A correlation in the Ising ferromagnet on a two-dimensional net with coordination 3 and 5

The infinite net has sites A, B, C and D in each cell (x,y). The bonds are A–B, A–C(−1,0), A–D(0,−1), B–C, B–C(0,−1), B–D, B–D(1,−1), C–D, C–D(1,0) and their translates, where a bare letter means cell 0. Each site has a spin + or −, and δᵢⱼ is 1 for equal spins and 0 otherwise. The Boltzmann weight has a factor (3/2)^δᵢⱼ for each bond. Up to a shift of the energy's zero, that is H = −ΣJσᵢσⱼ with βJ = 0.203. Bound ⟨δᵢⱼ⟩ on sites C and D(1,0), averaged over the lattice's symmetries, in any periodic Gibbs state.

Bounds are rounded outwards (lower ones down, upper ones up), and the gaps between them come from the printed numbers.

Averaging over lattice symmetries and reversing all spins keeps a state Gibbs. In a Gibbs state any finite set of free sites has Boltzmann probabilities given its boundary (the Dobrushin–Lanford–Ruelle equations), but the boundary's distribution is unknown. So any quantity's average lies between its least and greatest conditional mean, and terms that average to zero by symmetry may be added to it first. The tables give these conditional means, with one boundary state for each distinct row of means, and in each ⟨X⟩ is the wanted average.

Let site 0 = B be free, with the boundary 1 = A, 2 = C, 3 = C(0,−1), 4 = D, 5 = D(1,−1). Take X = (δ₀₂ + δ₀₅)/2, Y = (δ₀₃ + δ₀₄)/2 and V = (δ₂₄ + δ₃₅)/2. By symmetry ⟨Y⟩ = ⟨V⟩ and ⟨X⟩ = ⟨V⟩.
boundary | odds +:− | X | Y | V | X + (1/2)(Y − V) − (1/2)(X − V) | X + (4/5)(Y − V) − (2/11)(X − V)
+++++ | 243:32 | 243/275 | 243/275 | 1 | 0.884 | 0.811702
++++− | 27:8 | 1/2 | 27/35 | 1/2 | 0.636 | 0.717
+++−+ | 27:8 | 27/35 | 1/2 | 1/2 | 0.636 | 0.722
+++−− | 3:2 | 1/2 | 1/2 | 0 | 1/2 | 0.809
++−+− | 3:2 | 1/2 | 1/2 | 1 | 1/2 | 0.191
++−−+ | 3:2 | 3/5 | 2/5 | 0 | 1/2 | 0.811
++−−− | 2:3 | 1/2 | 3/5 | 1/2 | 0.550 | 0.580
+−++− | 3:2 | 2/5 | 3/5 | 0 | 1/2 | 0.807
+−+−− | 2:3 | 3/5 | 1/2 | 1/2 | 0.550 | 0.582
+−−−− | 8:27 | 27/35 | 27/35 | 1 | 0.771 | 0.630
X + (1/2)(Y − V) − (1/2)(X − V) is least at +++−−, ++−+− and two other rows, so ⟨X⟩ ≥ 1/2. X + (4/5)(Y − V) − (2/11)(X − V) is greatest at +++++, so ⟨X⟩ ≤ 0.8118.

Let sites 0 = C(0,−1) and 1 = B be free, with the boundary 2 = A(1,−1), 3 = B(0,−1), 4 = D(0,−1), 5 = D(1,−1), 6 = A, 7 = C, 8 = D. Take X = δ₀₁ and Y = (δ₀₃ + δ₀₄ + δ₀₅ + δ₁₅ + δ₁₇ + δ₁₈ + δ₃₄ + δ₇₈)/8. By symmetry ⟨X⟩ = ⟨Y⟩.
boundary | odds ++:+−:−+:−− | X | Y | X − (3/10)(X − Y) | X + (3/8)(X − Y)
+++++++ | 6561:864:864:256 | 6817/8545 | 1541/1709 | 0.829 | 6484/8545
++++++− | 729:216:96:64 | 61/85 | 587/884 | 0.702 | 0.738
+++++−− | 243:162:32:48 | 3/5 | 72/97 | 0.643 | 0.547
++++−++ | 729:216:96:64 | 61/85 | 188/221 | 0.758 | 0.668
++++−+− | 243:162:32:48 | 3/5 | 123/194 | 0.610 | 0.587
++++−−− | 486:729:64:216 | 54/115 | 0.759 | 0.556 | 0.361
+++−+++ | 81:24:24:16 | 97/145 | 79/116 | 0.673 | 0.664
+++−++− | 27:18:8:12 | 3/5 | 27/52 | 0.576 | 0.630
+++−+−− | 54:81:16:54 | 108/205 | 231/328 | 0.580 | 0.460
+++−−++ | 27:18:8:12 | 3/5 | 17/26 | 0.616 | 0.580
+++−−+− | 54:81:16:54 | 108/205 | 177/328 | 0.53067 | 0.522
++−+++− | 81:24:24:16 | 97/145 | 25/58 | 0.598 | 0.758
++−+−++ | 81:24:24:16 | 97/145 | 71/116 | 0.652 | 0.690
++−+−+− | 27:18:8:12 | 3/5 | 21/52 | 0.541 | 0.674
++−−++− | 3:2:2:3 | 3/5 | 3/8 | 0.533 | 0.684
++−−+−− | 12:18:8:27 | 3/5 | 15/26 | 0.593 | 0.609
++−−−++ | 3:2:2:3 | 3/5 | 1/2 | 0.570 | 0.638
+−−++−− | 3:2:2:3 | 3/5 | 5/8 | 0.608 | 0.591
+−−+−++ | 27:8:18:12 | 3/5 | 9/13 | 0.628 | 0.565
+−−−+−− | 16:24:24:81 | 97/145 | 23/29 | 0.706 | 0.622
X − (3/10)(X − Y) is least at +++−−+−, so ⟨X⟩ ≥ 0.5306. X + (3/8)(X − Y) is greatest at +++++++, so ⟨X⟩ ≤ 6484/8545.

Let sites 0 = C(0,−1), 1 = A and 2 = B be free, with the boundary 3 = A(1,−1), 4 = B(0,−1), 5 = D(0,−1), 6 = D(1,−1), 7 = C(−1,0), 8 = C, 9 = D. Take X = δ₀₂, Y = δ₈₉ and V = δ₀₆. By symmetry ⟨X⟩ = ⟨Y⟩ and ⟨V⟩ = ⟨Y⟩.
boundary | X | Y | V | X + (1/68)(X − Y) − (1/12)(V − Y) | X + (12/29)(X − Y) − (17/59)(V − Y)
+++++++ | 0.77723 | 1 | 0.86541 | 0.785 | 0.72383
++++++− | 0.6846 | 0 | 0.8495 | 0.624 | 0.723
+++++−− | 0.559 | 1 | 0.828 | 0.567 | 0.426
++++−++ | 463/607 | 1 | 0.863 | 0.771 | 0.704
++++−+− | 55/83 | 0 | 351/415 | 0.602 | 0.693
++++−−− | 63/118 | 1 | 243/295 | 0.542 | 0.392
+++−+++ | 237/365 | 1 | 104/365 | 0.704 | 0.710
+++−++− | 297/515 | 0 | 164/515 | 0.559 | 0.7236
+++−+−− | 0.507 | 1 | 0.351 | 0.554 | 0.490
+++−−++ | 7/11 | 1 | 16/55 | 0.690 | 0.690
+++−−+− | 9/16 | 0 | 13/40 | 0.544 | 0.702
+++−−−− | 54/109 | 1 | 194/545 | 0.54166 | 0.472
++−++++ | 55/79 | 1 | 291/395 | 0.714 | 0.646
++−+++− | 7/11 | 0 | 39/55 | 0.587 | 0.695
++−++−− | 9/16 | 1 | 27/40 | 0.583 | 0.475
++−+−++ | 0.6865 | 1 | 0.7322 | 0.704 | 0.634
++−+−+− | 109/175 | 0 | 123/175 | 0.573 | 0.678
++−+−−− | 96/175 | 1 | 117/175 | 0.570 | 0.457
++−−+++ | 3/5 | 1 | 12/25 | 0.637 | 0.584
++−−++− | 3/5 | 0 | 13/25 | 0.565 | 0.698
++−−+−− | 3/5 | 1 | 97/175 | 0.631 | 0.563
++−−−++ | 3/5 | 1 | 39/80 | 0.637 | 0.582
++−−−+− | 3/5 | 0 | 29/55 | 0.565 | 0.696
++−−−−− | 3/5 | 1 | 221/395 | 0.631 | 0.561
+−+++++ | 631/895 | 1 | 663/895 | 0.722 | 0.658
+−++++− | 237/365 | 0 | 261/365 | 0.599 | 0.712
+−+++−− | 297/515 | 1 | 351/515 | 0.597 | 0.493
+−+−+++ | 3/5 | 1 | 26/55 | 0.638 | 0.586
+−+−++− | 3/5 | 0 | 41/80 | 0.566 | 0.701
+−+−+−− | 3/5 | 1 | 299/545 | 0.632 | 0.565
X + (1/68)(X − Y) − (1/12)(V − Y) is least at +++−−−−, so ⟨X⟩ ≥ 0.5416. X + (12/29)(X − Y) − (17/59)(V − Y) is greatest at +++++++, so ⟨X⟩ ≤ 0.7239.

Using every such identity gives a linear program for the boundary states' probabilities. Each row below adds one set of free sites, which replaces any that it contains. Gaps are relative to |⟨δᵢⱼ⟩ − 1/2|, the distance from random states, which is 0.129 at the last row's midpoint.
region added | unknowns | ⟨δᵢⱼ⟩ ≥ | ⟨δᵢⱼ⟩ ≤ | gap | time
each single site | 12 | 0.500 | 0.797 | 230% | 0.01 s
A, B | 20 | 0.514 | 0.776 | 203% | <0.01 s
C(0,−1), B | 84 | 0.568 | 0.702 | 104% | 0.04 s
C(0,−1), A, B | 64 | 0.577 | 0.692 | 89% | 0.03 s
C(0,−1), D(0,−1), B | 136 | 0.588 | 0.679 | 71% | 0.06 s
C(−1,0), A, B, D | 72 | 0.589 | 0.679 | 70% | 0.02 s
C(−1,0), A, D, B(−1,1), A(0,1) | 328 | 0.597 | 0.665 | 53% | 0.3 s
C(0,−1), D(0,−1), B(−1,0), C(−1,0), A, B | 392 | 0.602 | 0.663 | 47% | 0.6 s
C(0,−1), D(0,−1), B(−1,0), C(−1,0), A, B, D | 308 | 0.604 | 0.663 | 46% | 0.3 s
C(0,−1), D(0,−1), B(−1,0), C(−1,0), A, B, D, A(0,1) | 528 | 0.613 | 0.645 | 25% | 2 s

In row 7, the range is [0.532, 0.739] from one region and its own symmetries alone, the same with identities between single sites and [0.593, 0.667] with some of those between pairs. The largest shifts, in total variation, that each neighbour alone can cause in a site's distribution sum to as much as 5×1/5 = 1.00, so Dobrushin's criterion does not apply. With the weight (3/2)^(δᵢⱼ) changed to w^(δᵢⱼ), row 7 gives [0.533, 0.538] at w = 8/7, [0.555, 0.571] at w = 5/4, [0.647, 0.875] at w = 2 and [0.687, 0.988] at w = 3.